The vorticity at which a superconducting ring nucleates in a non-uniform field

The linearized Ginzburg–Landau operator H = (−i∇ − A)² acts on the continuum ring 1/3 < r < 1, with ∂ψ/∂r = 0 at r = 1/3 and ∂ψ/∂r = −½ψ at r = 1. The field is B = 2 − 16r², in the hole too, plus a line of 0.5 flux quanta at the centre, so A_φ = 0.5/r + r − 4r³. Which angular factor e^(imφ) has the lowest level E, and what is E?

Bounds are rounded outwards (lower ones down, upper ones up). Gaps come from the printed numbers.

The enclosed flux is Φ = 0.5 + r² − 4r⁴ quanta, and sector m has the potential (m − Φ)²/r². Since −2.5 ≤ Φ ≤ 0.5625, any m < −3 or m > 1 has a higher potential everywhere than the nearer of those two, and can't be lowest. Put r = 1/3 + (2/3)x and call the radial function f(x). For f > 0 obeying the boundary conditions, a sector's lowest level lies within the range of Hf/f (Barta). When its numerator and denominator are expanded in x^j(1 − x)^(n − j), with n the larger degree, Hf/f is a weighted mean of the ratios of their coefficients. Numerical solutions suggest separating the sectors at 3.5.

m = 0: Hf = [−(6561 + 26244x + 26244x²)f″ − (13122 + 26244x)f′ + (8281 + 1456x − 21776x² − 48512x³ − 12992x⁴ + 59392x⁵ + 96256x⁶ + 65536x⁷ + 16384x⁸)f]/(2916 + 11664x + 11664x²), with f′(1) = −(1/3)f(1) and f′(0) = 0.
  f = 4 − 3x³ + 2x⁴, f′ = −9x² + 8x³,
  Hf/f = (33124 + 123922x + 345922x² − 245135x³ − 879582x⁴ + 305808x⁵ + 487008x⁶ + 204096x⁷ − 138624x⁸ − 169984x⁹ − 4096x¹⁰ + 81920x¹¹ + 32768x¹²)/(11664 + 46656x + 46656x² − 8748x³ − 29160x⁴ − 11664x⁵ + 23328x⁶).
The ratios are 33124/11664 ≈ 2.84, 521410/186624 ≈ 2.79, 3895248/1329696 ≈ 2.93, 17317075/5589972 ≈ 3.10, 49324203/15463548 ≈ 3.19, 93083400/29673216 ≈ 3.14, 117910188/40520736 ≈ 2.91, 100063026/39710088 ≈ 2.52, 56366766/27766152 ≈ 2.03, 21157038/13553568 ≈ 1.56, 5537484/4408992 ≈ 1.26, 1069443/866052 ≈ 1.23, 177147/78732 ≈ 2.25, all below 3.5.

m = −3: Hf = [−(6561 + 26244x + 26244x²)f″ − (13122 + 26244x)f′ + (332929 + 9232x − 138416x² − 297344x³ − 137408x⁴ + 59392x⁵ + 96256x⁶ + 65536x⁷ + 16384x⁸)f]/(2916 + 11664x + 11664x²).
  f = 1 + 7x² − 5x³, f′ = 14x − 15x²,
  Hf/f = (241075 − 345062x + 2441405x² − 716385x³ − 1152480x⁴ − 1329936x⁵ + 621120x⁶ + 1168320x⁷ + 393216x⁸ − 22528x⁹ − 212992x¹⁰ − 81920x¹¹)/(2916 + 11664x + 32076x² + 67068x³ + 23328x⁴ − 58320x⁵).
The ratios are 241075/2916 ≈ 82.67, 2306763/43740 ≈ 52.74, 12249910/309096 ≈ 39.63, 45505845/1361772 ≈ 33.42, 119154330/4076568 ≈ 29.23, 214535574/8473896 ≈ 25.32, 260359920/12223872 ≈ 21.30, 208549890/12089736 ≈ 17.25, 107672571/7981092 ≈ 13.49, 35790255/3332988 ≈ 10.74, 8096274/787320 ≈ 10.28, 1003833/78732 ≈ 12.75, all above 3.5.

m = −2: Hf = [−(6561 + 26244x + 26244x²)f″ − (13122 + 26244x)f′ + (172225 + 6640x − 99536x² − 214400x³ − 95936x⁴ + 59392x⁵ + 96256x⁶ + 65536x⁷ + 16384x⁸)f]/(2916 + 11664x + 11664x²).
  f = 2 + 4x² − 3x³, f′ = 8x − 9x²,
  Hf/f = (291962 − 183550x + 660414x² − 210327x³ − 609936x⁴ − 440208x⁵ + 451968x⁶ + 656448x⁷ + 239616x⁸ − 26624x⁹ − 131072x¹⁰ − 49152x¹¹)/(5832 + 23328x + 34992x² + 37908x³ + 11664x⁴ − 34992x⁵).
The ratios are 291962/5832 ≈ 50.06, 3028032/87480 ≈ 34.61, 14882824/589032 ≈ 25.27, 45647379/2364876 ≈ 19.30, 95803812/6298560 ≈ 15.21, 141216804/11640672 ≈ 12.13, 145067760/15139872 ≈ 9.58, 101256642/13769352 ≈ 7.35, 47077362/8532216 ≈ 5.52, 15422724/3411720 ≈ 4.52, 4146552/787320 ≈ 5.27, 649539/78732 ≈ 8.25, all above 3.5.

m = −1: Hf = [−(6561 + 26244x + 26244x²)f″ − (13122 + 26244x)f′ + (64009 + 4048x − 60656x² − 131456x³ − 54464x⁴ + 59392x⁵ + 96256x⁶ + 65536x⁷ + 16384x⁸)f]/(2916 + 11664x + 11664x²).
  f = 15 + 54x² − 102x³ + 102x⁴ − 71x⁵ + 23x⁶, f′ = 108x − 306x² + 408x³ − 355x⁴ + 138x⁵,
  Hf/f = (251547 − 175476x + 8923938x² − 12349986x³ − 3408870x⁴ + 22511329x⁵ − 14820849x⁶ + 736704x⁷ + 1768560x⁸ + 622272x⁹ − 1451328x¹⁰ − 454656x¹¹ − 768000x¹² + 344064x¹³ + 376832x¹⁴)/(43740 + 174960x + 332424x² + 332424x³ − 262440x⁴ − 207036x⁵ + 428652x⁶ − 559872x⁷ + 268272x⁸).
The ratios are 251547/43740 ≈ 5.75, 3346182/787320 ≈ 4.25, 29533527/6587244 ≈ 4.48, 172613250/33889752 ≈ 5.09, 651333603/119156508 ≈ 5.47, 1650571513/301249044 ≈ 5.48, 2943541611/562680108 ≈ 5.23, 3837969360/787250016 ≈ 4.88, 3761334657/828170244 ≈ 4.54, 2813953932/651236112 ≈ 4.32, 1605265533/376365204 ≈ 4.27, 679933926/154833768 ≈ 4.39, 198341217/42856452 ≈ 4.63, 32942781/7164612 ≈ 4.60, 2106081/551124 ≈ 3.82, all above 3.5.

m = 1: Hf = [−(6561 + 26244x + 26244x²)f″ − (13122 + 26244x)f′ + (5041 − 1136x + 17104x² + 34432x³ + 28480x⁴ + 59392x⁵ + 96256x⁶ + 65536x⁷ + 16384x⁸)f]/(2916 + 11664x + 11664x²).
  f = 9 − 4x² − 2x³ + 3x⁴, f′ = −8x − 6x² + 12x³,
  Hf/f = (97857 + 383436x + 711140x² − 325506x³ − 1054413x⁴ + 359184x⁵ + 734832x⁶ + 398592x⁷ − 270912x⁸ − 276480x⁹ + 92160x¹⁰ + 163840x¹¹ + 49152x¹²)/(26244 + 104976x + 93312x² − 52488x³ − 61236x⁴ + 11664x⁵ + 34992x⁶).
The ratios are 97857/26244 ≈ 3.73, 1557720/419904 ≈ 3.71, 11387498/2980152 ≈ 3.82, 49403414/12427992 ≈ 3.98, 139723488/33977232 ≈ 4.11, 269579088/64256976 ≈ 4.20, 363289752/86336928 ≈ 4.21, 346147020/83210976 ≈ 4.16, 234805797/57261492 ≈ 4.10, 113636520/27562032 ≈ 4.12, 38495574/8870472 ≈ 4.34, 8489934/1732104 ≈ 4.90, 1062882/157464 ≈ 6.75, all above 3.5.

So the ground state has m = 0. Polynomials fitted to flatten Hf/f about the numerical energies, checked exactly, for it and for m = 1, which lies about 1.99 higher:
degree | E ≥ | E ≤ | m = 1 level ≥ | ≤ | E's gap/splitting | seconds
3 | 1.0 | 5.6 | 3.1 | 6.6 | 2.3 | 0.01
4 | 1.89 | 2.84 | 3.96 | 4.74 | 0.48 | 0.02
6 | 2.320 | 2.384 | 4.321 | 4.367 | 0.032 | 0.02
8 | 2.3482 | 2.3521 | 4.3406 | 4.3461 | 0.0020 | 0.03
11 | 2.34998 | 2.35023 | 4.34320 | 4.34337 | 1.3e-4 | 0.04
15 | 2.3501021 | 2.3501040 | 4.3432822 | 4.3432835 | 9.5e-7 | 0.04

The candidate sectors' lowest levels are about 14.799 (m = −3), 8.920 (m = −2), 4.577 (m = −1), 2.350 (m = 0) and 4.343 (m = 1).

The lowest sector as B is scaled, with the flux line fixed:
factor | m | lower | upper
0.3 | 0 | 1.4893 | 1.4894
0.55 | 0 | 1.6011 | 1.6012
0.85 | 0 | 2.0288 | 2.0289
1 | 0 | 2.3501 | 2.3502
1.1 | 0 | 2.5989 | 2.5990